Local-energy lower bounds in the S sector of charges −2, −1, +4 with masses 3, 1, 3

Particles 1, 2 and 3 have charges −2, −1, +4 and masses 3, 1, 3, and move in continuous space. With ħ = 1,
H = p₁²/6 + p₂²/2 + p₃²/6 − 8/r₁ − 4/r₂ + 2/r₁₂,
where r₁ and r₂ are measured from particle 3 and p₃ = −p₁ − p₂.
The S sector has L = 0 and even parity. Its continuum starts at E∞ = −48, the 1s energy of the pair (1, 3), whose reduced mass is 1.5. Bound the bottom E₁ of its spectrum from below without knowing any higher level, with gaps relative to the binding energy B = E∞ − E₁.

Bounds and the final range are rounded outwards (lower ends down, upper ends up). Gaps come from the printed numbers.

Barta's inequality. Take φ = exp(−S), which needn't be normalizable. Writing ψ = φf gives ⟨H⟩ = ∫ |φ|² Σᵢ|∇ᵢf|²/(2mᵢ) + ⟨Hφ/φ⟩, so E₁ is at least the infimum of the local energy Hφ/φ = V + Σᵢ(ΔᵢS − |∇ᵢS|²)/(2mᵢ). The poles of the potential V cancel if S's slope in each distance is exactly that pair's reduced mass times its attraction, here 1.5 × 8, 0.75 × 4 and −0.75 × 2. That gives S₀ = 12r₁ + 3r₂ − 1.5r₁₂ and, with θᵢ the angle at particle i,
Hφ/φ = −55.5 + 6 cos θ₁ + 4.5 cos θ₂ − 12 cos θ₃.
This is least on a straight line, since a stationary triangle would need all three cosines' coefficients to share a strict sign. With particle 1, 2 or 3 in the middle it is −69, −66 or −33, so E₁ ≥ −69. Dropping the repulsion and p₃² gives −104, which is worse. From above, 140 Hylleraas terms give E₁ ≤ −49.7511, which sets the scale B ≈ 1.751.

Cubic corrections. Take S = S₀ + P/(ℓ² + r₁² + r₂²) with ℓ = 0.2, where the cubic P leaves those slopes unchanged wherever two particles meet. Hφ/φ is concave in P, so the best P solves a convex problem. Its terms were dropped one at a time, always the one least missed on a sample of triangles. The table admits them in the reverse order, and gives the best bound so far:
term added | E₁ ≥ | gap/B
r₂(r₁² − r₁₂²) | −69 | 11
r₁₂² | −66.1 | 9.3
r₁³ | −58.86 | 5.2
[r₁r₂(r₁ + r₂ − r₁₂) + r₁₂(r₁² + r₂²)/2] | −57.75 | 4.6
r₂³ | −56.56 | 3.9
r₁(r₂² − r₁₂²) | −55.99 | 3.6
r₁₂³ | −53.6 | 2.2
r₁² | −53.42 | 2.1
r₂² | −52.5 | 1.6
r₁₂(r₁² − r₂²) | −52.43 | 1.5
With all the terms, ℓ = 0.07 gives −53.82, ℓ = 0.5 gives −53.3 and ℓ = 1 gives −55.94.

Certificates. Clearing denominators turns Hφ/φ − E into a polynomial of degree 11, and its Bernstein coefficients are checked to be nonnegative on boxes of size and shape that cover all triangles, however large. With P's coefficients rounded, which can cost a little,
P = 0.29r₁₂² − 1.4r₁³ − 0.9r₂(r₁² − r₁₂²) proves E₁ ≥ −59.08;
P = 0.19r₁₂² − 2.1r₁³ − 0.58r₂³ − 0.82r₂(r₁² − r₁₂²) + 0.38[r₁r₂(r₁ + r₂ − r₁₂) + r₁₂(r₁² + r₂²)/2] proves E₁ ≥ −56.88;
P = 0.395r₁² + 0.167r₂² + 0.0939r₁₂² − 3.08r₁³ − 1.13r₂³ − 0.511r₁₂³ − 1.11r₁(r₂² − r₁₂²) − 1.58r₂(r₁² − r₁₂²) + 1.56[r₁r₂(r₁ + r₂ − r₁₂) + r₁₂(r₁² + r₂²)/2] proves E₁ ≥ −52.55. On a few triangles, the local energy of S₀ compares as follows with that for the last P, whose three parts use the unrounded slopes:
r₁, r₂, r₁₂ | Hφ/φ for S₀ | S's three slopes | V | terms linear in S | quadratic term | Hφ/φ
0.07, 0.14, 0.07 | −69.0 | 12.1, 2.82, −0.705 | −114.3 | 129.3 | −66.9 | −51.9
0.07, 0.35, 0.42 | −33.0 | 12.0, 1.80, 0.886 | −120.9524 | 120.8938 | −48.5862 | −48.6448
0.14, 0.07, 0.07 | −66.0 | 11.0, 3.17, −0.776 | −85.7 | 97.4 | −58.8 | −47.1
0.14, 0.21, 0.28 | −44.4 | 11.2, 2.64, 0.516 | −69.0 | 64.5 | −46.3 | −50.8
0.14, 0.7, 0.7 | −51.7 | 11.8, 1.30, 1.03 | −60.0 | 59.4 | −50.4 | −51.0
0.28, 0.35, 0.07 | −69.0 | 10.5, 2.73, −0.959 | −11.43 | 18.27 | −53.01 | −46.17
0.35, 0.14, 0.28 | −59.2 | 8.90, 3.53, 0.193 | −44.3 | 52.5 | −41.8 | −33.6
0.42, 0.56, 0.7 | −48.3 | 9.65, 2.31, 0.928 | −23.3 | 18.9 | −38.7 | −43.1

What holds the cubic bound down at ℓ = 0.2. The dual optimum (uncertified) is a distribution over the triangles where Hφ/φ is least. Each row merges nearby triangles and shows the heaviest:
weight | r₁, r₂, r₁₂
57% | 0.123, 0.327, 0.388
17% | infinitely large, as 1.00 : 0.96 : 0.04 (flat)
10% | ≈ 0, 0.336, 0.336 (flat)
8% | 0.103, 0.103, ≈ 0 (flat)
6% | infinitely large, as ≈ 0 : 1.00 : 1.00 (flat)
2% | 0.134, ≈ 0, 0.134 (flat)
< 1% | all others

Higher degrees. Take S = S₀ + P/(ℓ² + r₁² + r₂²)ⁿ, with P of degree 2n + 1 and ℓ from a coarse scan:
n | coefficients | ℓ | E₁ ≥ | gap/B | seconds
1 | 10 | 0.2 | −52.43 | 1.5 | 0.7
2 | 40 | 0.2 | −49.967 | 0.12 | 3
3 | 98 | 0.1 | −49.795 | 0.025 | 60
So −49.795 ≤ E₁ ≤ −49.7511. The binding energy lies between 1.7511 and 1.7950.